Band minimum with Rashba spin–orbit coupling, in a rectangular lattice with plane group p2gg

A spin-½ particle in the infinite plane has H = p² + 1.5 p₁σy − 1.5 p₂σx + V, where p₁ and p₂ are the components of −i∇ along ∇x and across it (on the side of ∇y), and

V = −C₁ − 1.5 C₂ + C₃
C₁ = cos x cos y
C₂ = sin 2x sin y
C₃ = sin x sin 2y

The coordinates are the phases bᵢ·r of the cell's reciprocal basis, so ∇² = ∂x² + 1.5∂y², with energies in units of ħ²b₁²/2m. Reciprocal vectors G = (h, j) have integer entries, and |G|² = h² + 1.5j². Bound its least energy E₁ over all Bloch vectors.

Bounds are rounded outwards (lower ones down, upper ones up), and squared distances are rounded up. Percentages come from the printed numbers.

Term by term V ≥ −(1×1 + 1.5×1 + 1×1) = −3.5, and subdividing the cell proves V ≥ v = −1.67. First bound E₀, the least energy of p² + V, whose eigenfunction is positive and so fully symmetric.

function | t = p² | mean square
f₁ = 1 | 0 | 1
f₂ = cos x cos y | 2.5 | 1/4
f₃ = sin 2x sin y | 5.5 | 1/4
f₄ = cos 2y | 6 | 1/2
f₅ = sin x sin 2y | 7 | 1/4
f₆ = cos 3x cos y | 10.5 | 1/4
f₇ = cos x cos 3y | 14.5 | 1/4
f₈ = sin 3x sin 2y | 15 | 1/4
f₉ = cos 4x | 16 | 1/2
f₁₀ = cos 4x cos 2y | 22 | 1/4
f₁₁ = cos 3x cos 3y | 22.5 | 1/4

C₁f₁ = f₂
C₂f₁ = f₃
C₃f₁ = f₅
Vf₁ = −f₂ − 1.5 f₃ + f₅
C₁f₃ = (1/4) f₅ + (1/4) f₈
C₂f₃ = (1/4) f₁ − (1/4) f₄ − (1/4) f₉ + (1/4) f₁₀
C₃f₃ = (1/4) f₂ − (1/4) f₆ − (1/4) f₇ + (1/4) f₁₁
Vf₃ = −0.375 f₁ + 0.25 f₂ + 0.375 f₄ − 0.25 f₅ − 0.25 f₆ − 0.25 f₇ − 0.25 f₈ + 0.375 f₉ − 0.375 f₁₀ + 0.25 f₁₁

Orthogonal to f₁ and f₃, p² + V ≥ t + v ≥ 2.5 − 1.67 = 0.83. So E = −0.329 is a lower bound if the Schur complement of p² + V − E on f₁ and f₃ is nonnegative. Each other function lowers that by at most the product of its couplings over t + v − E, which leaves [[a, b], [b, c]], with
a = 0.329 − 0.25/1.159 − 0.25/5.659 ≥ 0.0691
c = 1.45725 − 0.015625/1.159 − 0.0703125/4.659 − 0.015625/5.659 − 0.015625/9.159 − 0.015625/13.159 − 0.015625/13.659 − 0.0703125/14.659 − (9/256)/20.659 − 0.015625/21.159 ≥ 1.4146
|b| = |−0.375 + 0.0625/1.159 + 0.0625/5.659| ≤ 0.3101
As a > 0 and ac ≥ b², E₀ ≥ −0.329. From above, f₁ + u f₃ has energy (−0.75 u + 1.375 u²)/(1 + 0.25 u²), and u = 0.27 gives E₀ ≤ −0.100. More functions give −0.2047 ≤ E₀ ≤ −0.2046.

Without V the least energy is min [p² − 1.5 |p|] = −0.5625, so E₁ ≥ −2.233. Multiplying the minimizing spinor plane wave by that eigenfunction gives E₁ ≤ E₀ − 0.5625 ≤ −0.767. Completing squares, H = (p₁ + 0.75σy)² + (p₂ − 0.75σx)² − 1.125 + V. A gauge field, even a matrix one, can't bring the kinetic energy below that of the spinor's modulus, so this diamagnetic inequality gives E₁ ≥ E₀ − 1.125 ≥ −1.330. Or give a share s of p² to the spin terms and the rest to V, and add the two parts' least energies. These rows include the best of s = 0.1, 0.2, …, 0.9:

s | spin part ≥ | lattice part ≥ | E₁ ≥
0.5 | −1.125 | −0.347 | −1.472
0.7 | −0.804 | −0.474 | −1.278
0.9 | −0.625 | −0.787 | −1.412

V's symmetries, with the spin turned to match, and time reversal leave 1/4 of the zone, a quadrilateral with corners Γ = (0, 0), X = (1/2, 0), Y = (0, 1/2) and S = (1/2, 1/2). Keep 142 spinor waves, and use H ≥ p² − 1.5 |p| − 1.67 on the rest, with |p| ≥ |G| − max |k|, in a Schur complement at energy 0.7, to get a lower matrix. Cut the domain into cells, and let μ be the lower matrix's least eigenvalue at k, which is at most the lowest band there. For any point c, μ − |k − c|² is concave in k, so its least value at the corners bounds the whole cell. With rounded entries, eight triangles give E₁ ≥ −0.916:

corners | μ there | c | squared distance to c | least difference
Γ, (0, 1/4), (1/8, 1/8) | −0.866, −0.899, −0.890 | (0, 0.17) | 0.044, 0.010, 0.019 | −0.910
Γ, (1/4, 0), (1/8, 1/8) | −0.866, −0.879, −0.890 | (0.15, 0.07) | 0.030, 0.018, 0.006 | −0.897
(0, 1/4), Y, (1/4, 1/4) | −0.899, −0.849, −0.885 | (0.1, 0.31) | 0.016, 0.065, 0.028 | −0.915
(1/8, 1/8), (0, 1/4), (1/4, 1/4) | −0.890, −0.899, −0.885 | (0.1, 0.23) | 0.018, 0.011, 0.024 | −0.910
(1/8, 1/8), (1/4, 0), (1/4, 1/4) | −0.890, −0.879, −0.885 | (0.25, 0.13) | 0.016, 0.026, 0.022 | −0.907
(1/4, 0), X, (1/4, 1/4) | −0.879, −0.803, −0.885 | (0.25, 0.13) | 0.026, 0.088, 0.022 | −0.907
(1/4, 1/4), Y, S | −0.885, −0.849, −0.818 | (0.22, 0.39) | 0.031, 0.067, 0.097 | −0.916
(1/4, 1/4), X, S | −0.885, −0.803, −0.818 | (0.41, 0.26) | 0.026, 0.110, 0.095 | −0.913

Ritz's value at (0, 1/4) gives E₁ ≤ −0.89796. The slack is the distance to the best upper bound, as a share of E₀ − E₁ ≈ 0.693. Now bisect the worst cell repeatedly, each half keeping its parent's bound if that is better. Here the corner values and distances aren't rounded.

method | E₁ ≥ | slack | time
diamagnetic | −1.330 | 62% | –
sharing, s = 0.7 | −1.278 | 55% | –
two triangles | −1.000 | 15% | 36 ms
eight triangles | −0.915 | 2.5% | 0.2 s
30 triangles | −0.8993 | 0.19% | 0.8 s
120 triangles | −0.89813 | 0.025% | 3.1 s

So −0.89813 ≤ E₁ ≤ −0.89796. At Γ the band is at least −0.866, so the minimum isn't there. The spin terms gain between 1.23 and 1.24 times what they do without V. At other couplings:

spin–orbit terms times | E₀ − E₁ | without V | a near-best k
0.5 | [0.156, 0.157] | 0.141 | (0.38, 0)
1 | [0.693, 0.694] | 0.563 | (0, 0.25)
1.5 | [1.545, 1.547] | 1.266 | (0.20, 0)